Ground-state bootstrap of a double well coupled to a harmonic mode

On the whole of ℝ², with ħ = 1, H = 0.125p_x² + 0.5p_y² + V and
  V = 0.25(x² − 1)² + 0.5(y − x)².
Bound the ground energy E₀ on both sides.

Bounds, including derived ones, are rounded outwards (lower ones down, upper ones up). Widths, growth factors and percentages come from the printed numbers, and keep two significant digits.

Expanded, V = 0.25x⁴ − xy + 0.5y² + 0.25. The ground state is invariant under (x, y) → (−x, −y). The partial derivatives of V are
  V_x = x³ − y
  V_y = −x + y
Stationarity, ⟨[H, O]⟩ = 0, gives
  O = xp_x: ⟨p_x²⟩ = 4⟨x⁴⟩ − 4⟨xy⟩
  O = yp_y: ⟨p_y²⟩ = −⟨xy⟩ + ⟨y²⟩
  O = 4xp_y − yp_x: −⟨x³y⟩ − 4⟨x²⟩ + 4⟨xy⟩ + ⟨y²⟩ = 0
So E₀ = ⟨ε⟩, with ε = 0.75x⁴ − 2xy + y² + 0.25.

Every state has ⟨O†O⟩ ≥ 0, and the ground state also has ⟨O†[H, O]⟩ ≥ 0, as O cannot lower its energy. For O = ∂_x + W, with a polynomial W, these are ⟨P⟩ ≥ 0 and ⟨N⟩ ≥ 0, where
  P = 4xV_x + W² − W_x, N = ½V_xx − 2WV_x + 0.125W_x² + 0.5W_y², and likewise in the other variables, with their own ⟨p²⟩ from above as the first term of P.

From below:
  O = ∂_x + 1.2x − 0.8y: P₁ = 4x⁴ + 1.44x² − 5.92xy + 0.64y² − 1.2
  O = ∂_y − 0.8x + 0.9y: P₂ = 0.64x² − 2.44xy + 1.81y² − 0.9
  ε − 0.125P₁ − 0.5P₂ = 0.25x⁴ − 0.5x² − 0.04xy + 0.015y² + 0.85
This equals 0.565 + Σ vᵀGv, where the positive pivots of G's Gaussian elimination show that it is a sum of squares:
  v = (x², 1), G = [0.25, −0.265; −0.265, 0.285], pivots ≈ 0.25, 0.0041
  v = (y, x), G = [0.015, −0.02; −0.02, 0.03], pivots ≈ 0.015, 0.0033
Hence E₀ ≥ 0.565.

From below:
  O = ∂_x + 0.222x − 0.782y + 0.849x³: P₃ = 0.720801x⁶ + 4.376956x⁴ − 1.327836x³y − 2.497716x² − 4.347208xy + 0.611524y² − 0.222
  O = ∂_x − 0.135x − 0.608y + 0.987x³: N₄ = −1.974x⁶ + 1.365940125x⁴ + 3.19x³y + 1.40006625x² − 0.27xy − 1.216y² + 0.187110125
  O = ∂_y − 0.92x + 0.935y + 0.053x³: P₅ = 0.002809x⁶ − 0.09752x⁴ + 0.09911x³y + 0.8464x² − 2.7204xy + 1.874225y² − 0.935
  O = ∂_y − 0.995x + 0.936y + 0.15x³: N₆ = 0.3253125x⁴ − 0.3x³y − 2.1019375x² + 3.862xy − 1.872y² + 1.061801125
  ε − 0.157P₃ − 0.059N₄ − 0.61P₅ − 0.0991N₆ = 0.001586753x⁶ + 0.009476171875x⁴ − 0.010466848x³y + 0.0015355095x² − 0.024838544xy + 0.017972682y² + 0.7389400111375
This equals 0.733 + Σ vᵀGv:
  v = (x², 1), G = [0.002476171875, −0.00363224525; −0.00363224525, 0.0059400111375], pivots ≈ 0.0025, 6.1×10⁻⁴
  v = (x³, y, x), G = [0.001586753, −0.005233424, 0.0035; −0.005233424, 0.017972682, −0.012419272; 0.0035, −0.012419272, 0.0088], pivots ≈ 0.0016, 7.1×10⁻⁴, 2.8×10⁻⁶
Hence E₀ ≥ 0.733.

From above:
  O = ∂_x − 0.117x − 1.03y + 1.27x³: P₇ = 1.6129x⁶ + 3.70282x⁴ − 2.6162x³y − 3.796311x² − 3.75898xy + 1.0609y² + 0.117
  O = ∂_x + 2.68x − 0.296y + 0.021x³: N₈ = −0.042x⁶ − 5.359503875x⁴ + 0.634x³y + 1.54221x² + 5.36xy − 0.592y² + 0.941608
  O = ∂_y − 0.566x + 0.979y − 0.243x³: P₉ = 0.059049x⁶ + 0.275076x⁴ − 0.475794x³y + 0.320356x² − 2.108228xy + 1.958441y² − 0.979
  O = ∂_y − 0.535x + 0.98y + 0.123x³: N₁₀ = 0.263020125x⁴ − 0.246x³y − 1.11935375x² + 3.03xy − 1.96y² + 1.015978125
  −ε − 0.0006P₇ − 0.153N₈ − 0.0163P₉ − 0.548N₁₀ = 0.0044957613x⁶ − 0.080836366425x⁴ + 0.0471311622x³y + 0.3745037088x² − 0.4439004956xy + 0.1320968717y² − 0.9349345365
This equals −0.94 + Σ vᵀGv:
  v = (x², 1), G = [0.000263633575, −0.0008481456; −0.0008481456, 0.0050654635], pivots ≈ 2.6×10⁻⁴, 0.0023
  v = (x³, y, x), G = [0.0044957613, 0.0235655811, −0.04055; 0.0235655811, 0.1320968717, −0.2219502478; −0.04055, −0.2219502478, 0.3762], pivots ≈ 0.0045, 0.0086, 1.5×10⁻⁴
Hence E₀ ≤ 0.94.

Give weight 1 to x and weight 2 to y and each momentum. Both conditions, for all O up to a total weight, and stationarity, for products of two such O, form a semidefinite program in the moments. Its least and greatest ⟨H⟩ bound E₀, and its duals are checked exactly. The width between the bounds is relative to the zero-point energy, E₀ − min V ≈ 0.765.

constraints | free moments | lower | upper | width | seconds
⟨V⟩ with position moments only | 4 | 0 | none | — | 0.01
weight 2, without ⟨O†[H, O]⟩ ≥ 0 | 4 | 0.583 | none | — | 0.02
weight 2 (6 operators) | 4 | 0.583 | 0.815 | 0.30 | 0.03
weight 3 (10 operators) | 8 | 0.753 | 0.815 | 0.081 | 0.04
weight 4 (20 operators) | 13 | 0.76537 | 0.7668 | 0.0019 | 0.09
weight 5 (30 operators) | 22 | 0.7654777 | 0.7654827 | 6.5×10⁻⁶ | 0.2
weight 6 (50 operators) | 29 | 0.765479659 | 0.765479661 | 2.6×10⁻⁹ | 0.6

Trial states give E₀ ≤ 0.888 (Hartree product) and E₀ ≤ 0.765479661 (44 oscillator states a variable). The bootstrap's upper bound passes the first at weight 2.

With constraints left out at weight 4, each bound's distance from the opposite end of the best interval, [0.765479659, 0.765479661], grows by the factor in brackets:

restriction | lower | upper
no product of two momenta | 0.76495 (×4.8) | 0.790 (×19)
no O above weight 2 mixes variables | 0.7643 (×11) | 0.791 (×19)
⟨O†O⟩ only to weight 3 | 0.76479 (×6.3) | 0.796 (×23)
no O of weight 4 acts on x | 0.753 (×110) | 0.815 (×38)
no O of weight 4 acts on y | 0.76450 (×8.9) | 0.790 (×19)

The same constraints bound other means. The further columns are uncertified.

mean of | certified at weight 4 | a loose optimum at weight 2, without ⟨O†[H, O]⟩ ≥ 0 | Hartree product state
x² | [0.5683, 0.5749] | 1.05 | 0.65
y² | [0.9387, 0.9459] | 1.40 | 0.95
xy | [0.4753, 0.4822] | 0.94 | 0.45
x⁴ | [0.7034, 0.7134] | 1.10 | 0.78
p_x² | [0.912, 0.926] | 0.61 | 1.33

O = x + 0.2y − 0.13x³ has zero mean, ⟨O[H, O]⟩ ≤ 0.103 and ⟨O²⟩ ≥ 0.604, so E₁ − E₀ ≤ 0.171 (diagonalization gives 0.164). A Gaussian with variances 0.18 and 0.5, centred at (−0.68, −0.68), gives E₀ ≤ 0.896, above the best upper bound by 17% of the zero-point energy. The harmonic approximation min V + ½Σω, with min V ≈ 0 and ω ≈ 0.600, 1.179, gives 0.8895, which is provably too high.